Testing a 2-RDM bound against second-order perturbation theory: 8 electrons in 7 orbitals of the anion CC=N[NH-] with its C1–C2–N3–N4 dihedral at 0°

The anion C₂H₅N₂⁻ (SMILES CC=N[NH-], with its heavy atoms numbered from the left), with its C1–C2–N3–N4 dihedral at 0°. Bond lengths in Å: C1–C2 1.51; C2–N3 1.29; N3–N4 1.33. We keep 8 electrons in 7 localized RHF/6-31G orbitals, and freeze the other 24. Filled in the mean field: 1 = σ(C2–N3), 2 = σ(C1–C2), 3 = sp(N3), 4 = π(C2–N3). Empty: 5 = π*(C2–N3–N4), 6 = σ*(C1–C2), 7 = σ*(C2–N3).

H = Σ h_pq E_pq + ½ Σ (pq|rs)(E_pq E_rs − δ_qr E_ps), where E_pq = a_p†a_q + b_p†b_q, and a and b annihilate up and down electrons. Our bounds are for this finite model, defined by these rounded integrals, with h_pq = h_qp, (pq|rs) = (qp|rs) = (rs|pq) and all others zero. Repulsion integrals under 15 were replaced by their mean field. All energies are in millihartree.
h11 = −4421, h22 = −3229, h33 = −3408, h44 = −3248, h55 = −2951, h66 = −2390, h77 = −3032, h12 = −84, h13 = −125, h16 = −1, h17 = 147, h23 = 100, h26 = 449, h27 = −102, h36 = 11, h37 = 167, h45 = 166, h67 = 71
(11|11) = 816, (11|22) = 389, (11|33) = 531, (11|44) = 537, (11|55) = 536, (11|66) = 421, (11|77) = 726, (22|22) = 686, (22|33) = 247, (22|44) = 390, (22|55) = 342, (22|66) = 629, (22|77) = 418, (33|33) = 764, (33|44) = 420, (33|55) = 503, (33|66) = 270, (33|77) = 519, (44|44) = 478, (44|55) = 458, (44|66) = 401, (44|77) = 522, (55|55) = 511, (55|66) = 358, (55|77) = 529, (66|66) = 626, (66|77) = 450, (77|77) = 704
(13|13) = 33, (14|14) = 62, (15|15) = 28, (16|16) = 16, (17|17) = 165, (24|24) = 24, (25|25) = 15, (26|26) = 150, (27|27) = 20, (34|34) = 24, (35|35) = 44, (37|37) = 32, (45|45) = 130, (46|46) = 17, (47|47) = 30, (56|56) = 15, (57|57) = 37, (67|67) = 27
(11|16) = 21, (11|17) = −60, (11|23) = −21, (11|26) = −102, (11|27) = 35, (11|37) = −40, (11|45) = −43, (22|13) = −24, (22|16) = −25, (22|17) = 78, (22|27) = −15, (22|36) = 35, (22|37) = −29, (22|45) = 97, (33|13) = 41, (33|16) = 15, (33|17) = −131, (33|26) = −45, (33|27) = 24, (33|36) = −66, (33|45) = −144, (44|26) = −86, (44|37) = −25, (55|17) = −58, (55|26) = −73, (55|27) = 17, (55|36) = −23, (55|45) = −61, (66|13) = −21, (66|16) = −18, (66|17) = 83, (66|26) = −18, (66|36) = 31, (66|37) = −31, (66|45) = 94, (77|16) = 17, (77|17) = −35, (77|23) = −17, (77|26) = −112, (77|27) = 23, (77|37) = −32, (77|45) = −19
(13|17) = −20, (13|37) = −17, (13|45) = −17, (14|24) = 15, (14|35) = −25, (14|57) = 43, (15|35) = 16, (15|47) = 24, (16|67) = 16, (17|26) = −34, (17|36) = 27, (17|37) = −16, (17|45) = 111, (23|26) = 15, (24|25) = 18, (24|46) = −17, (24|56) = −16, (26|45) = −34, (27|67) = −19, (34|35) = −31, (35|57) = −18, (36|45) = 27, (37|45) = −15

To see why a bound on the energy E of the lowest singlet is loose, we weaken the correlation. Let F = Σ ε_p n_p, where ε is the diagonal of the Fock matrix, and replace H by F + λ(H − F). Does the bound get the energy right to second order in λ, and which conditions make it do so? The variational 2-RDM (two-electron reduced density matrix) lower bound, or bootstrap, is a semidefinite program. Its unknowns are the one- and two-body moments (expectation values), and it minimizes ⟨H⟩ under conditions that the true state meets. The moments that it finds, the minimizer, need not be those of any state. They can be taken real, and averaged over spin rotations and the changes of orbitals' signs that leave H unchanged. We start with the sum rules ⟨N⟩ = 8, ⟨E_pq N⟩ = 8⟨E_pq⟩ and ⟨S²⟩ = 0, and with ⟨O†O⟩ ≥ 0 for every O that removes two electrons (the P condition), adds two (Q) or moves one (G). At each step we try further conditions, shortlist them by their results, and from that list keep the cheapest that gains at least nine tenths as much as the best, as λ → 0 when we aim at weak coupling and otherwise at λ = 1.

For orbital 1, say, α1 = a1†a1, β1 = b1†b1, α1′ = 1 − α1, n1 = E11, m1 = 2 − n1, S1 is its spin, and z1, s1 and d1 project on zero, single and double occupation. A configuration lists the number of electrons in each orbital. The upper bound comes from a trial state, here the lowest singlet eigenvector, at −16166.003. Its main configurations, with their weights rounded down, are 2222000 95.6%, 2220200 1.8%, 1221101 0.78%, 2022020 0.59%, 0222002 0.29%, 2202200 0.13%. Numbers are computed in floating point unless they are called proved. Proved bounds are rounded outwards. Unproved energies and gains can be off by 1 in their last digit, as we round them so that they add up. Working uses the printed numbers, an expectation value given without working uses the unrounded moments, and a 0 may be a small number rounded.

The ε_p = h_pp + Σ_i [2(pp|ii) − (pi|pi)], summed over filled i, are −786, −515, −305, −186, 510, 869 and 1091. The mean-field determinant has ⟨H⟩ = −16098.
Second-order perturbation theory lowers the energy by λ² times the sum over excitations of a squared matrix element divided by the rise in F. That is 4(24² − 24·111 + 111²)/2573 ≈ 15.91 for 14→57, 130²/1392 ≈ 12.14 for 44→55, 150²/2768 ≈ 8.13 for 22→66, 165²/3754 ≈ 7.25 for 11→77, 4·34²/2080 ≈ 2.22 for 24→56, 4·27²/1870 ≈ 1.56 for 34→56, 4·34²/3261 ≈ 1.42 for 12→67, 44²/1630 ≈ 1.19 for 33→55 and 3.26 for the rest, which add up to 53.08.

At λ = 1, ½ and ¼, the lowest singlet's energy less the determinant's, divided by λ², is −68.003, −58.941 and −55.746. The gaps that P, Q and G leave, divided by λ², are 5.061, 2.733 and 2.252. Their limit as λ → 0 comes from another semidefinite program, for the first- and second-order changes in the moments, and is 2.078. It isn't zero, so P, Q and G get even the second-order energy wrong.

Step 1. We aim at weak coupling, and look at λ = ¼, with the lowest eigenvector there as the trial state. We show a few of the moments, rounded, in units of 10⁻⁶. We mostly pick ones that differ a lot from the trial state's, or that a test below depends on.
moment | meaning | trial state | minimizer
d7 | σ*(C2–N3) doubly occupied | 159 | 210
z2 | σ(C1–C2) empty | 221 | 246
m2n5 | holes in σ(C1–C2) times electrons in π*(C2–N3–N4) | 80 | 542
n5n6 | electrons in π*(C2–N3–N4) times electrons in σ*(C1–C2) | 122 | 662
S2·S6 | spin correlation of σ(C1–C2) and σ*(C1–C2) | −69 | −58
S5·S7 | spin correlation of π*(C2–N3–N4) and σ*(C2–N3) | −92 | −94
E63E54 | electrons from sp(N3) to σ*(C1–C2) and from π(C2–N3) to π*(C2–N3–N4) | −14762 | −18808
Against the trial state, the minimizer changes the terms of H that move no electrons by +0.148. Among the others, it saves most on moving two electrons from sp(N3) and π(C2–N3) to π*(C2–N3–N4) and σ*(C1–C2) (−0.055), then a pair from sp(N3) to σ*(C2–N3) (−0.051), then a pair from σ(C2–N3) to σ*(C2–N3) (−0.027).
With K = n5 + n6 + n7 electrons excited, ⟨K(K − 1)⟩/⟨K⟩ would be 1 for double excitations alone. It is 1.00 in the trial state and 1.60 in the minimizer, whose excitations come in larger bunches.

To leading order, a double excitation's probability is the square of its amplitude, the moment that moves two electrons from given filled to given empty spin orbitals. So the sum of those squares, divided by half the number of excited electrons, should be at most 1 to that order. It is 0.998 in the trial state and 1.052 in the minimizer, which gets more amplitude than it pays for in excited electrons.

To find the numbered tests, we scan thousands of simple inequalities at the minimizer, and pick a few that it breaks, favouring short ones with a large estimated gain.

(1) W = 8 S1·S7 + 3 S5·S7 vanishes unless σ*(C2–N3) has an unpaired electron. If only orbital 1 has one too, W ≥ −6, and if only 5 has, W ≥ −9/4. If both have, W is 11/4 in the quartet and −25/4 or ¾ in the doublets. So W ≥ −(25/4) s7.
⟨(25/4) s7 + 8 S1·S7 + 3 S5·S7⟩ = (25/4)(391) + 8(−303) + 3(−94) ≈ −262, which is impossible. The trial state gives 123.

(2) The spin of σ*(C1–C2) can couple to σ(C1–C2) only while that holds one electron, and S2·S6 is −¾ in a singlet and ¼ in a triplet. So S2·S6 ≥ −¾ s2.
⟨¾ s2 + S2·S6⟩ = ¾(68) + (−58) = −7, which is impossible. The trial state gives 0.2.

Erdahl's T1 condition is ⟨O†O + OO†⟩ ≥ 0 for any sum O of products of three annihilators. The three-body terms cancel. T2 is like T1, but for products of a creator followed by two annihilators. T2′ extends T2 by letting each of its two squares add its own single annihilators, on any of the same orbitals, to O. Three sets in braces give the orbitals for each of O's three factors. Doublet or quartet limits O to that spin. We can ask that a few orbitals have a positive reduced density matrix, with only the electron numbers and spins that the other orbitals can complete. Its higher moments are new unknowns, shared with any other condition on those orbitals.
A condition's cost is its number of Lagrange multipliers: one for an equation or inequality, and r(r + 1)/2 for each spin block with r rows, which makes 3724 for P, Q and G.
Several candidates are chosen in advance, with each factor on all the filled or all the empty orbitals. They include two blocks of T2′ that we already expect, together, to get the second order right. To search for good orbitals for another condition, we estimate the gains of many choices at the λ that we look at, solve with up to three of the most promising, and list the best at that λ. Other candidates may just take the orbitals of a numbered test. In all we solve with 18 conditions, and list 13.
condition | cost | gap/λ² at 1 | at ½ | at ¼ | as λ → 0
density matrix of {2,6} | 15 | 5.061 | 2.730 | 2.240 | 2.053
density matrix of {1,5,7} | 105 | 4.883 | 2.620 | 2.141 | 1.962
density matrices of {1,2,3}, {1,3,7}, {2,3,6} and {2,6,7} | 420 | 3.933 | 1.668 | 1.218 | 1.041
T1 on {1,2}{5,6}{1,2,3,4,5,6} | 606 | 4.401 | 2.241 | 1.879 | 1.780
T2 on {1,6,7}†{2,6}{2,3,7} | 681 | 4.373 | 2.141 | 1.741 | 1.686
T2 on {1,2,3,4}†{5,6,7}{5,6,7} | 744 | 5.061 | 2.733 | 2.252 | 2.078
T2′ on {1,2,3,6,7}†{2,3}{2,6} | 1155 | 4.191 | 1.949 | 1.530 | 1.387
T1 on {1,2,3,4}{1,2,3,4}{5,6,7} | 1347 | 4.008 | 1.708 | 1.330 | 1.239
T2′ on {1,2,3,4}†{5,6,7}{5,6,7} | 1353 | 4.173 | 1.748 | 1.132 | 0.821
T2′ on {5,6,7}†{1,2,3,4}{1,2,3,4} | 2124 | 4.176 | 1.459 | 0.820 | 0.524
T2′ on {1,2,3,4}†{5,6,7}{5,6,7} plus T2′ on {5,6,7}†{1,2,3,4}{1,2,3,4} | 3477 | 3.605 | 1.092 | 0.449 | 0.000
T2 on {1,2,3,4}†{1,2,3,4}{5,6,7} | 5832 | 4.006 | 1.646 | 1.120 | 0.862
doublet T1 | 6328 | 1.858 | 0.720 | 0.551 | 0.509
The cheapest that gets the second order right, to these digits, is T2′ on {1,2,3,4}†{5,6,7}{5,6,7} plus T2′ on {5,6,7}†{1,2,3,4}{1,2,3,4}. We keep T2′ on {1,2,3,4}†{5,6,7}{5,6,7} plus T2′ on {5,6,7}†{1,2,3,4}{1,2,3,4}.

Step 2. We aim at full strength, and look at λ = 1. The unit is now 10⁻⁴.
moment | meaning | trial state | minimizer
d7 | σ*(C2–N3) doubly occupied | 39 | 57
m2n5 | holes in σ(C1–C2) times electrons in π*(C2–N3–N4) | 20 | 147
m2n6 | holes in σ(C1–C2) times electrons in σ*(C1–C2) | 263 | 302
n5n6 | electrons in π*(C2–N3–N4) times electrons in σ*(C1–C2) | 31 | 160
E54² | a pair from π(C2–N3) to π*(C2–N3–N4) | −2697 | −2856
Against the trial state, the minimizer changes the terms of H that move no electrons by +6.83. Among the others, it saves most on moving a pair from π(C2–N3) to π*(C2–N3–N4) (−2.07), then a pair from σ(C2–N3) to σ*(C2–N3) (−1.44), then two electrons from sp(N3) and π(C2–N3) to π*(C2–N3–N4) and σ*(C1–C2) (−0.68).
⟨K(K − 1)⟩/⟨K⟩ is 1.69, against 1.04 in the trial state.

(3) This tests the amplitude for moving two electrons from σ(C2–N3) and π*(C2–N3–N4) to π(C2–N3) and σ*(C2–N3) with the T2 operators u = b7†a5a7, v = b4†a1a7 and w = b1†a4a7, writing (u,v) for ⟨u†v + vu†⟩.
(u,u) = ⟨α5α7β7′ + α5′α7′β7⟩ = ⟨β7 + α5α7 − α5β7 − α7β7⟩ = 98 + 33 − 57 − 57 = 17
(v,v) = ⟨α1β4′α7 + α1′β4α7′⟩ = ⟨α1′ − α1′β4′ − α1′α7 + β4′α7⟩ = 87 − 40 − 84 + 50 = 13
(w,w) = ⟨β1′α4α7 + β1α4′α7′⟩ = ⟨α4′ − β1′α4′ + β1′α7 − α4′α7⟩ = 282 − 40 + 48 − 35 = 255
(u,v) = ⟨−a1†b7†b4a5⟩ = 17
(u,w) = ⟨−a4†b7†b1a5⟩ = −74
(v,w) = ⟨−a4†b4†b1a1⟩ = −26
For O = 4u − 2v + w, (O,O) = 16(17) + 4(13) + 255 − 16(17) + 8(−74) − 4(−26) = −181, which is impossible. The trial state gives 162.

(4) X = n6 − m2, the electrons in σ(C1–C2) and σ*(C1–C2) less 2, takes integer values, so X² ≥ X.
⟨X⟩ = ⟨n6 − m2⟩ = 180 − 157 = 23
⟨X²⟩ = ⟨m2 + n6 + 2 z2 + 2 d6 − 2 m2n6⟩ = 157 + 180 + 2(69) + 2(73) − 2(302) = 17
⟨½X(X − 1)⟩ = ½(17) − ½(23) = −3, which is impossible. The trial state gives 4.3.

Braces limit O to some orbitals.
We solve with 10 conditions, and list 8.
condition | cost | gap/λ² at 1 | at ½ | at ¼ | as λ → 0
(4) for every choice of orbitals | 21 | 3.584 | 1.081 | 0.446 | 0.000
density matrix of {1,4,5,7} | 902 | 3.091 | 0.934 | 0.381 | 0.000
density matrix of {1,2,6,7} | 902 | 2.888 | 0.837 | 0.345 | 0.000
quartet T2 on {1,2,3,6,7} | 1275 | 2.865 | 0.835 | 0.344 | 0.000
T1 on {1,2,3,4}{1,2,3,4}{5,6,7} | 1347 | 3.112 | 0.882 | 0.359 | 0.000
density matrices of {1,2,6,7} and {1,4,5,7} | 1804 | 2.422 | 0.687 | 0.277 | 0.000
T2 on {5,6,7}†{1,2,3,4}{5,6,7} | 3294 | 3.226 | 0.997 | 0.414 | 0.000
T2 on {1,2,3,4}†{1,2,3,4}{5,6,7} | 5832 | 3.135 | 0.878 | 0.361 | 0.000
We keep the density matrices of {1,2,6,7} and {1,4,5,7}.

Step 3. We aim at full strength, and look at λ = 1. The unit is now 10⁻⁵.
moment | meaning | trial state | minimizer
m2m3 | holes in σ(C1–C2) times holes in sp(N3) | 13 | 879
m2n5 | holes in σ(C1–C2) times electrons in π*(C2–N3–N4) | 204 | 1352
m2n6 | holes in σ(C1–C2) times electrons in σ*(C1–C2) | 2635 | 2854
n5n6 | electrons in π*(C2–N3–N4) times electrons in σ*(C1–C2) | 315 | 1492
E54² | a pair from π(C2–N3) to π*(C2–N3–N4) | −26970 | −27903
Against the trial state, the minimizer changes the terms of H that move no electrons by +5.00. Among the others, it saves most on moving a pair from π(C2–N3) to π*(C2–N3–N4) (−1.21), then two electrons from σ(C2–N3) and π(C2–N3) to π*(C2–N3–N4) and σ*(C2–N3) (−0.80), then a pair from σ(C2–N3) to σ*(C2–N3) (−0.52).
⟨K(K − 1)⟩/⟨K⟩ is 1.40, against 1.04 in the trial state.

(5) X = β3′ + α6 − α2′ takes integer values, so X(X − 1) ≥ 0.
⟨½X(X − 1)⟩ = ⟨α2′ − α2′β3′ − α2′α6 + β3′α6⟩ = 761 − 220 − 745 + 184 = −20, which is impossible. The trial state gives 14.2.

(6) This tests the amplitude for moving an electron from sp(N3) to σ*(C1–C2) with the T2 operators u = b3†a2a6 and v = b6†a2a6.
(u,u) = ⟨α2β3′α6 + α2′β3α6′⟩ = ⟨α2′ − α2′β3′ − α2′α6 + β3′α6⟩ = 761 − 220 − 745 + 184 = −20, which is already impossible
(v,v) = ⟨α2α6β6′ + α2′α6′β6⟩ = ⟨α6 − α2′α6 + α2′β6 − α6β6⟩ = 882 − 745 + 682 − 699 = 120
(u,v) = ⟨b6†b3α2′ − b6†b3α6⟩ = 28 − (−39) = 67
For O = 3u − v, (O,O) = 9(−20) + 120 − 6(67) = −462, which is impossible. The trial state gives 213.

We solve with 8 conditions, and list 6.
condition | cost | gap/λ² at 1 | at ½ | at ¼ | as λ → 0
density matrix of {2,3,6} | 105 | 2.170 | 0.612 | 0.247 | 0.000
(6) for every choice of orbitals | 210 | 2.401 | 0.680 | 0.275 | 0.000
quartet T1 | 630 | 2.206 | 0.620 | 0.247 | 0.000
T2 on {2,3,4,5,6,7}†{2}{1,2,3,4,5,6} | 2676 | 2.124 | 0.587 | 0.234 | 0.000
T1 on {2,3,4,5,6,7} | 2695 | 1.934 | 0.510 | 0.199 | 0.000
T2 on {5,6,7}†{1,2,3,4}{5,6,7} | 3294 | 2.336 | 0.660 | 0.267 | 0.000
We keep T1 on {2,3,4,5,6,7}.

Step 4. We aim at full strength, and look at λ = 1. The unit is now 10⁻⁴.
moment | meaning | trial state | minimizer
n5 | electrons in π*(C2–N3–N4) | 533 | 575
m2n5 | holes in σ(C1–C2) times electrons in π*(C2–N3–N4) | 20 | 71
n5n6 | electrons in π*(C2–N3–N4) times electrons in σ*(C1–C2) | 31 | 90
E54² | a pair from π(C2–N3) to π*(C2–N3–N4) | −2697 | −2792
E71E54 | electrons from σ(C2–N3) to σ*(C2–N3) and from π(C2–N3) to π*(C2–N3–N4) | −1638 | −1671
Against the trial state, the minimizer changes the terms of H that move no electrons by +4.38. Among the others, it saves most on moving a pair from π(C2–N3) to π*(C2–N3–N4) (−1.24), then two electrons from σ(C2–N3) and π(C2–N3) to π*(C2–N3–N4) and σ*(C2–N3) (−0.69), then a pair from σ(C2–N3) to σ*(C2–N3) (−0.46).
⟨K(K − 1)⟩/⟨K⟩ is 1.24, against 1.04 in the trial state.

We solve with 10 conditions, and list 5.
condition | cost | gap/λ² at 1 | at ½ | at ¼ | as λ → 0
T1 on {1,2,3,4}{5,6,7}{5,6,7} | 744 | 1.934 | 0.509 | 0.199 | 0.000
T1 on {1,2,3,4}{1,2,3,4}{5,6,7} | 1347 | 1.881 | 0.501 | 0.198 | 0.000
T1 on {1,3,4,5,6,7} | 2695 | 1.667 | 0.425 | 0.162 | 0.000
quartet T2 on {1,3,4,5,6,7} | 4095 | 1.566 | 0.375 | 0.133 | 0.000
T1 on {1,4,5,7}{2,3,5,7}{1,3,4,6,7} | 4566 | 1.556 | 0.407 | 0.156 | 0.000
We keep quartet T2 on {1,3,4,5,6,7}.

At λ = 1 the gap is now 1.566, and the error in the second-order energy has gone from 2.078 to 0.000. Leaving out each addition in turn would lose 0.109, 0.322, 0.373 and 0.368 at λ = 1. For comparison, P, Q and G would leave 1.728 with all of T1 at a cost of 6958, or 0.178 with all of T2′ at a cost of 74781.

For the conditions that we kept, the Lagrange multipliers write H as a constant plus terms with nonnegative expectation values (a sum-of-squares certificate, too long to print). Rounding them and the trial state, checking in exact arithmetic and rounding the result outwards proves −16167.569 ≤ E ≤ −16166.002.
Evaluating the certificate in the trial state shows where the remaining gap is, rounded so as to add up: 0.039 in P, 0.145 in Q, 0.665 in G, 0.121 in T2′ on {1,2,3,4}†{5,6,7}{5,6,7} plus T2′ on {5,6,7}†{1,2,3,4}{1,2,3,4}, 0.123 in the density matrices of {1,2,6,7} and {1,4,5,7}, 0.228 in T1 on {2,3,4,5,6,7} and 0.245 in quartet T2 on {1,3,4,5,6,7}.